Stability against breakup of charges (+3, −3, +1, −1) of masses (3, 1.5, 1, 1) in a plane

Four point charges move in a continuous plane, with H = Σ pᵢ²/2mᵢ + Σᵢ<ⱼ qᵢqⱼ/rᵢⱼ and ħ = 1. Particles 1 to 4 have charges +3, −3, +1, −1 and masses 3, 1.5, 1, 1. E is the bottom of the spectrum, at zero total momentum. Labels such as 12 name groups of particles. Is there a bound state, and by how much?

All bounds are rounded outwards (lower ones down, upper ones up). Percentages come from the printed numbers and, except the first trial function's, are rounded down.

By the HVZ theorem the continuum starts at the lowest breakup into two fragments. A trial energy proves binding only against lower bounds on those. A fragment with no attraction counts as 0, and a pair with attraction −g/r and ν = 1/mᵢ + 1/mⱼ has −2g²/ν. Triples are bounded below by a verified local energy (Barta) or by their pairs. Upper bounds come from Gaussians or from their own breakups. Rounded outwards:
12: g = 9, ν = 1, energy −162
14: g = 3, ν = 4/3, energy −13.5
23: g = 3, ν = 5/3, energy −10.8
34: g = 1, ν = 2, energy −1
123: [−162.25152, −162.00000], not shown to be below its pair 12
124: [−162.25280, −162.00000], not shown to be below its pair 12
134: [−13.52304, −13.50000], not shown to be below its pair 14
234: [−10.81552, −10.80000], not shown to be below its pair 23

The breakups are:
fragments | their charges | energy
12 + 34 | 0, 0 | −163
124 + 3 | −1, +1 | [−162.25280, −162.00000]
123 + 4 | +1, −1 | [−162.25152, −162.00000]
14 + 23 | +2, −2 | −24.3
134 + 2 | +3, −3 | [−13.52304, −13.50000]
234 + 1 | −3, +3 | [−10.81552, −10.80000]
13 + 24 | +4, −4 | 0
The lowest is 12 + 34.

A first trial function is exp(−Σ aᵢⱼrᵢⱼ²), with a₁₂ = 130, a₁₄ = 0.054, a₂₃ = 0.034, a₃₄ = 0.37 and the rest zero. Its kinetic energy is Σaν ≈ (130 × 1 + 0.054 × 4/3 + 0.034 × 5/3 + 0.37 × 2) ≈ 130.9. Each ⟨1/r⟩ is √(2π/Ω), where Ω is the pair's resistance in a network of conductances aᵢⱼ: Ω₁₂ = 0.007691, Ω₁₃ = 12.33, Ω₁₄ = 11.75, Ω₂₃ = 12.33, Ω₂₄ = 11.75, Ω₃₄ = 2.558. The potential energy is −9 × 28.58 + 3 × 0.7139 − 3 × 0.7313 − 3 × 0.7139 + 3 × 0.7313 − 1.567 ≈ −258.8. The total, about −127.9, is 22% short of −163.00000.

Sums of such Gaussians, with every aᵢⱼ locally optimized as a random search adds terms, under a growing cap on their widths, give in ball arithmetic the upper bounds U. Margins are relative, and rounded down.
Gaussians | U | margin below −163.00000 | seconds
1 | −128.017 | −21.5% | 0.07
3 | −160.607 | −1.47% | 0.2
8 | −162.798 | −0.124% | 0.5
20 | −162.98641 | −0.00834% | 1.1
60 | −162.99960 | −2.46×10⁻⁴% | 2.6
200 | −162.99973 | −1.66×10⁻⁴% | 7.1

The best U stays 2.7×10⁻⁴ above the fragments' upper bound, with ⟨r₂₃⟩ = 28 in the last trial state. So no binding is found, though these bounds don't exclude it. A separate splitting of H into triples gives E ≥ −164.03, so the binding energy is at most 1.03.